A sum of squares for a Heisenberg magnet on an open chain of six sites

Site i has spin sᵢ and spin vector Sᵢ (ħ = 1). Enclose the lowest eigenvalue E₀ of
  (a) H = 5S₁·S₂ + S₂·S₃ + S₃·S₄ + S₄·S₅ + 5S₅·S₆, with all spins 1/2
  (b) H = −S₁·S₂ + 2S₂·S₃ + 2S₃·S₄ + 2S₄·S₅ − S₅·S₆, with all spins 1/2

Bounds are rounded outwards (lower ones down, upper ones up). Percentages come from the rounded numbers as printed.

(a) The aim is to write the energy as a constant plus squares A†A, whose means cannot be negative. Write [i j] for 4Sᵢ·Sⱼ. For spins ½, [i j]² = 3 − 2[i j] and [i j][j k] + [j k][i j] = 2[i k]. H is unchanged by the site permutation (1 6)(2 5)(3 4). Average the ground state over the group that this generates, and write ≃ between operators that then have equal means. Let K = 4H ≃ 10[1 2] + 2[2 3] + [3 4], and take
  A₁ = 13 + [4 5] + 4[5 6]
    A₁² = 220 + 24[4 5] + 72[5 6] + 8[4 6] ≃ 220 + 24[2 3] + 72[1 2] + 8[1 3]
  A₂ = [1 3] + [2 3]
    A₂² = 6 − 2[1 3] + 2[1 2] − 2[2 3]
Let W = A₁² + 4A₂², and compare it with the energy term by term:
operator | coefficient in W | in 8K
[1 2] | 72 + 4·2 = 80 | 80
[2 3] | 24 + 4·(−2) = 16 | 16
[3 4] | 0 | 8
[1 3] | 8 + 4·(−2) = 0 | 0
1 | 220 + 4·6 = 244 | 0
So 8K ≃ W − 244 + 8[3 4]. As ⟨W⟩ ≥ 0 and each bracket is −3 or 1, 4E₀ ≥ (−244 − 24)/8 = −67/2 = −33.5.

For an upper bound, take the state with
  the singlets S₁·S₂ = S₃·S₄ = S₅·S₆ = −3/4
A bond between separate factors of the state gives ⟨Sᵢᶻ⟩⟨Sⱼᶻ⟩. This gives ⟨H⟩ = 5·(−3/4) − 3/4 + 5·(−3/4) = −33/4 = −8.25.

Hence −8.375 ≤ E₀ ≤ −8.25, a gap of 1.5% of the trial energy's depth below the spectrum's mean (at 0). Numerically (uncertified) E₀ ≈ −8.3178, so the upper bound has 54% of the slack.

(b) Average as before. Let K = 4H ≃ −2[1 2] + 4[2 3] + 2[3 4], and take
  A₁ = 10 − 9[1 2] − 5[1 3] + 2[2 3]
    A₁² = 430 − 362[1 2] − 186[1 3] + 122[2 3]
  A₂ = 11 + [1 3] + 3[2 3] + 2[3 4]
    A₂² = 163 + 20[1 3] + 48[2 3] + 36[3 4] + 6[1 2] + 4[1 4] + 12[2 4]
  A₃ = [3 4] + 2[3 5] − [3 6]
    A₃² = 18 − 2[3 4] + 4[4 5] − 2[4 6] − 8[3 5] − 4[5 6] − 2[3 6] ≃ 18 − 2[3 4] + 4[2 3] − 2[1 3] − 8[2 4] − 4[1 2] − 2[1 4]
Let W = A₁² + 11A₂² + 16A₃²:
operator | in W | in 180K
[1 2] | −362 + 11·6 + 16·(−4) = −360 | −360
[2 3] | 122 + 11·48 + 16·4 = 714 | 720
[3 4] | 11·36 + 16·(−2) = 364 | 360
[1 3] | −186 + 11·20 + 16·(−2) = 2 | 0
[1 4] | 11·4 + 16·(−2) = 12 | 0
[2 4] | 11·12 + 16·(−8) = 4 | 0
1 | 430 + 11·163 + 16·18 = 2511 | 0
So 180K ≃ W − 2511 + 6[2 3] − 4[3 4] − 2[1 3] − 12[1 4] − 4[2 4]. Thus 4E₀ ≥ (−2511 − 18 − 4 − 2 − 12 − 4)/180 = −2551/180 ≥ −14.1723.

For an upper bound, take 4a − 2b + c, where a = (1,6)(2,3)(4,5), b = (1,5)(2,6)(3,4), c = (1,3)(2,5)(4,6) are products of singlets (↑↓ − ↓↑)/√2. Between two of them, Sᵢ·Sⱼ is −3/4 or 3/4 times the overlap if their bonds link i to j in an odd or even number of steps, and otherwise 0. So
  ⟨a|H|a⟩ = (3/4)(−2 − 2) = −3
  ⟨a|b⟩ = −1/4, ⟨a|H|b⟩ = (−3/16)(−1 − 2 − 2 − 2 − 1) = 3/2
  ⟨a|c⟩ = 1/4, ⟨a|H|c⟩ = (3/16)(−1 − 2 − 2 − 2 − 1) = −3/2
  ⟨b|H|b⟩ = (3/4)(−2) = −3/2
  ⟨b|c⟩ = −1/4, ⟨b|H|c⟩ = (−3/16)(−1 − 2 − 2 − 2 − 1) = 3/2
  ⟨c|H|c⟩ = (3/4)(0) = 0
and ⟨H⟩ = [16·(−3) − 16·(3/2) + 8·(−3/2) + 4·(−3/2) − 4·(3/2)]/[16 − 16·(−1/4) + 8·(1/4) + 4 − 4·(−1/4) + 1] = −24/7 ≤ −3.4285.

Hence −3.5431 ≤ E₀ ≤ −3.4285, a gap of 3.3% of the trial energy's depth below the spectrum's mean (at 0). Numerically E₀ ≈ −3.4495, so the lower bound has 82% of the slack.